The lowest band of a hard-walled channel in a stepped magnetic field

H = −∂²/∂x² + (−i∂/∂y − A(x))² acts in the continuum strip, with ψ = 0 at x = 0 and ψ = 0 at x = 2.5. The field B = A′ is 2 for 0 < x < 1.5 and 0 for 1.5 < x < 2.5, and A(0) = 0. Enclose E, the bottom of the spectrum.

Bounds are rounded outwards (lower ones down, upper ones up), and the parabolas' minima are rounded down. Gaps come from the printed numbers.

Here A = 2x and 3 in turn. For ψ = e^(iky)f(x), the potential for f is (A − k)², with lowest level E(k). The commutator of the two velocities gives H ≥ B ≥ 0. Keeping some kinetic energy, H ≥ −0.84∂²/∂x² + 0.4B, a potential with steps 0.8 and 0 whose spectrum starts above 1.856.

From above, take f = 5x − 2x² on 0 < x < 2.5.
x | ∫f² | ∫f′² | ∫Af² | ∫A²f²
0 to 1.5 | 711/80 | 21/2 | 567/32 | 2187/56
1.5 to 2.5 | 62/15 | 31/3 | 62/5 | 186/5
The best k is ⟨A⟩ ≈ 2.31312, with energy 1.6000 + 5.8563 − 5.3505, so E ≤ 2.106.

A ranges from 0 to 3, and beyond those k the potential only rises. In between, E(k) − k² is a minimum of functions linear in k, so it's concave and lies above its chords. Fine step potentials bound E(k) at each node:
k | E(k) ≥ | parabola below E back to the last node (rounded) | its minimum
0 | 5.914 | – | –
2.1 | 2.089 | k² − 3.9214k + 5.9140 | 2.069 at 1.96
2.4 | 2.016 | k² − 4.7433k + 7.6400 | 2.015 at 2.37
2.5 | 2.019 | k² − 4.8700k + 7.9440 | 2.014 at 2.44
3 | 2.260 | k² − 5.0180k + 8.3140 | 2.018 at 2.51
The weakest stretch, 2.4 to 2.5, gives E ≥ 2.014.

Finite elements at k = 2.425 give E ≤ 2.01607. Adding nodes where the bound is weakest, with each E(k) bounded to five places:
nodes | weakest k | lower | gap/max abs(B) | seconds
2 | 2.11 | 1.46 | 0.28 | 0.07
4 | 2.39 | 2.0073 | 0.0044 | 0.1
7 | 2.42 | 2.01593 | 7.0e-5 | 0.2
With 7 nodes, the parabolas stay above the unrounded upper bound outside [2.4, 2.5], so any minimizing k lies there.

At k = 2.425, ⟨x⟩ ≈ 1.31, ⟨(A − k)²⟩ ≈ 0.400 and E″ ≈ 1.4, and the regions hold 0.6568 and 0.3432 of the state (uncertified).